Casimir inequalities for the spin-(½, 3/2, ½) Heisenberg branched chain

Each cell n ∈ ℤ has spins aₙ, bₙ and cₙ of lengths ½, 3/2 and ½ (ħ = 1), and

H = Σₙ [aₙ·cₙ + cₙ·aₙ₊₁ + aₙ·bₙ].

Bound the ground-state energy per cell, e, in exact rationals by adding angular momenta.

Bounds and percentage ranges are rounded outwards (lower ends down, upper ends up). The gap and percentages come from the printed bounds.

Averaged over n, let x = ⟨aₙ·cₙ + cₙ·aₙ₊₁⟩/2 and y = ⟨aₙ·bₙ⟩, so that e = 2x + y. A block here is two groups of spins, with one coupling inside each and one between them. The pairs in a group of total length A add up to [A(A + 1) − Σs(s + 1)]/2, and groups of lengths A ≥ B have a scalar product in [−B(A + 1), AB]. A block's lowest level, averaged over its images under the lattice's symmetries, is a linear inequality on the means, and a linear program combines these.

Single bonds give x ≥ −3/4 and y ≥ −5/4, so e ≥ −3/2 − 5/4 = −11/4 = −2.75.

Blocks of three spins:
- c₁·(a₁ + a₂) ≥ −½×(1 + 1), so x ≥ −1/2 (the last optimum had −3/4).
- a₁·(b₁ + c₁) ≥ −½×(2 + 1), so x + y ≥ −3/2 (was −2).
Then e = x + (x + y) ≥ −1/2 − 3/2 = −2. An optimal point is x = −1/2, y = −1.

Blocks of four spins:
- a₂·(c₁ + b₂ + c₂) ≥ −½×(5/2 + 1), so 2x + y ≥ −7/4 (was −2).
Then e = (2x + y) ≥ −7/4 = −1.75. An optimal point is x = −1/4, y = −5/4. Such blocks of five or six gain nothing in x and y alone.

All two-group blocks of up to six among seven consecutive spins (ordered a₁, b₁, c₁, a₂, …), with 13 unknowns, stay at −7/4.

From above, take products of blocks in which two groups at full length are coupled to their least total spin. The projection theorem gives the moments, and a bond between blocks has their product. Periods of 1, 2 and 3 cells were searched.
- Single spins, repeated every cell: point a₁ up and b₁, c₁ down. Then x = −1/4 and y = −3/4, so e ≤ −5/4 = −1.25.
- Pairs, repeated every cell: couple b₁ with a₁ to total spin 1, pointing up, so that ⟨a₁·b₁⟩ = −5/4, ⟨bᶻ₁⟩ = 5/4 and ⟨aᶻ₁⟩ = −1/4; point c₁ up. Then x = −1/8 and y = −5/4, so e ≤ −3/2 = −1.5.
- Up to five spins, repeated every cell: couple b₁ + c₁ (spin 2) with a₁ to total spin 3/2, pointing up, so that ⟨a₁·b₁⟩ = −9/8, ⟨a₁·c₁⟩ = −3/8, ⟨bᶻ₁⟩ = 27/20, ⟨cᶻ₁⟩ = 9/20 and ⟨aᶻ₁⟩ = −3/10. Then x = (−27/200 − 3/8)/2 = −51/200 and y = −9/8, so e ≤ −327/200 = −1.635.

Numerically, locally translation-invariant density matrices on 9 spins certify e ≥ −1.72689 (1 s for the best cluster tried), and a matrix-product state of bond dimension 16 certifies e ≤ −1.72655 (0.8 s). The gap between the rational bounds −7/4 and −327/200 is 0.115, about 6.7% of |e| ≈ 1.72655. By the numerical bounds, the rational lower bound's own error is 20 to 21% of that gap.

The matrix-product state has x = −0.320 and y = −1.087 (uncertified).

With coupling J on the y bonds, e = 2x + Jy. The inequalities above give:

J | optimal x, y | e ≥
0 to 1 | −1/2, −3/4 | −1 − (3/4)J
1 to 4 | −1/4, −5/4 | −1/2 − (5/4)J